Local-energy lower bounds in the ¹Pᵉ sector of (μ⁻, μ⁻, ⁷Li)

Particles 1 and 2 are muons of mass 1, and 3 is a ⁷Li nucleus of mass 61.84, idealized as nonrelativistic point charges in continuous space. With ħ, e and the muon's mass set to 1,
H = p₁²/2 + p₂²/2 + p₃²/123.68 − 3/r₁ − 3/r₂ + 1/r₁₂,
where r₁ and r₂ are measured from particle 3 and p₃ = −p₁ − p₂.
The ¹Pᵉ sector has L = 1, even parity and symmetry in the positions of 1 and 2. It has no s orbitals, so its continuum starts at E∞ = −1.10709739…, the 2p energy of (μ⁻, ⁷Li), whose reduced mass is about 0.9841. Bound the bottom E₁ of its spectrum from below without knowing any higher level, with gaps relative to the binding energy B = E∞ − E₁.

Bounds and the final range are rounded outwards (lower ends down, upper ends up). Gaps come from the printed numbers.

Barta's inequality. Every function of the sector with L_z = 1 is A times a function of r₁, r₂, r₁₂, with wⱼ = xⱼ + iyⱼ and A = w₁z₂ − z₁w₂. Exchange symmetry forces a node on r₁ = r₂. Take φ = N exp(−S) with N = A(r₂² − r₁²), which needn't be normalizable. Writing ψ = φf gives ⟨H⟩ = ∫ |φ|² Σᵢ|∇ᵢf|²/(2mᵢ) + ⟨Hφ/φ⟩, so E₁ is at least the infimum of the local energy Hφ/φ = V + Σᵢ(ΔᵢS − |∇ᵢS|² + 2∇ᵢS·∇ᵢN/N)/(2mᵢ), as the kinetic energy annihilates N. The poles of the potential V cancel if S's slope in each distance is exactly that pair's reduced mass times its attraction, divided by 1 plus the order of N's zero where that pair meets, here (1546/1571) × 3/2 and −0.5 × 1/3. That gives S₀ ≈ 1.47613r₁ + 1.47613r₂ − (1/6)r₁₂ and, with θᵢ the angle at particle i,
Hφ/φ ≈ −2.242 + 0.246 cos θ₁ + 0.246 cos θ₂ − 0.035 cos θ₃ + (3 + 0.0477403 cos θ₃)/(r₁ + r₂),
whose last term is positive and vanishes far out. The rest is least on a straight line, since a stationary triangle would need all three cosines' coefficients to share a strict sign. With particle 1, 2 or 3 in the middle it is −2.277, −2.277 or −1.715, so E₁ ≥ −2.28. Dropping the repulsion and p₃² gives −1.625, which is better. From above, 142 Hylleraas terms give E₁ ≤ −1.378862, which sets the scale B ≈ 0.2718.

Cubic corrections. Take S = S₀ + P/(ℓ² + r₁² + r₂²) with ℓ = 10, where the cubic P leaves those slopes unchanged wherever two particles meet. Hφ/φ is concave in P, so the best P solves a convex problem. Its terms were dropped one at a time, always the one least missed on a sample of triangles. The table admits them in the reverse order, and gives the best bound so far:
term added | E₁ ≥ | gap/B
(r₁³ + r₂³) | −1.9 | 1.9
(r₁ + r₂)(r₁r₂ − r₁₂²) | −1.705 | 1.2
r₁₂² | −1.599 | 0.81
r₁₂³ | −1.512 | 0.49
[r₁r₂(r₁ + r₂ − r₁₂) + r₁₂(r₁² + r₂²)/2] | −1.503 | 0.46
(r₁² + r₂²) | −1.488 | 0.40
With all the terms, ℓ = 2 gives −1.596, ℓ = 4 gives −1.549 and ℓ = 40 gives −1.542.

Certificates. Clearing denominators turns Hφ/φ − E into a polynomial of degree 12, and its Bernstein coefficients are checked to be nonnegative on boxes of size and shape that cover all triangles, however large. With P's coefficients rounded, which can cost a little,
P = −0.82(r₁³ + r₂³) proves E₁ ≥ −1.9;
P = −0.65(r₁³ + r₂³) − 0.089(r₁ + r₂)(r₁r₂ − r₁₂²) proves E₁ ≥ −1.705;
P = r₁₂² − 0.96(r₁³ + r₂³) − 0.23r₁₂³ − 0.32(r₁ + r₂)(r₁r₂ − r₁₂²) + 0.15[r₁r₂(r₁ + r₂ − r₁₂) + r₁₂(r₁² + r₂²)/2] proves E₁ ≥ −1.505. On a few triangles, the local energy of S₀ compares as follows with that for the last P, whose three parts use the unrounded slopes:
r₁, r₂, r₁₂ | Hφ/φ for S₀ | S's three slopes | V | terms linear in S | quadratic term | Hφ/φ
3, 6, 3 | −1.94 | 1.29, 0.869, −0.0443 | −1.1667 | 1.1048 | −1.2666 | −1.3285
3, 6, 6 | −1.64 | 1.32, 0.902, −0.0122 | −1.33333 | 1.19898 | −1.29143 | −1.42578
3, 6, 9 | −1.39 | 1.39, 0.977, −0.0658 | −1.39 | 1.26 | −1.30 | −1.43
3, 15, 18 | −1.55 | 1.58, 0.528, −0.0750 | −1.144 | 1.137 | −1.242 | −1.249
6, 30, 30 | −1.90 | 1.58, 0.458, 7.08e-4 | −0.57 | 0.57 | −1.37 | −1.37
18, 24, 30 | −1.83 | 1.10, 0.654, 0.0814 | −0.26 | 0.12 | −0.94 | −1.08

What holds the cubic bound down at ℓ = 10. The dual optimum (uncertified) is a distribution over the triangles where Hφ/φ is least, here with r₁ ≤ r₂. Each row merges nearby triangles and shows the heaviest:
weight | r₁, r₂, r₁₂
44% | 3.52, 3.52, 6.62
37% | 0.56, 4.53, 3.97 (flat)
13% | infinitely large, as 0.23 : 0.95 : 1.00
6% | infinitely large, as ≈ 0 : 1.00 : 1.00 (flat)
< 1% | all others

Higher degrees. Take S = S₀ + P/(ℓ² + r₁² + r₂²)ⁿ, with P of degree 2n + 1 and ℓ from a coarse scan:
n | coefficients | ℓ | E₁ ≥ | gap/B | seconds
1 | 6 | 10 | −1.488 | 0.40 | 0.6
2 | 23 | 10 | −1.38517 | 0.023 | 3
3 | 55 | 7 | −1.379802 | 0.0035 | 10
4 | 106 | 7 | −1.378982 | 4.4e-4 | 70
So −1.378982 ≤ E₁ ≤ −1.378862. The binding energy lies between 0.271764 and 0.271885.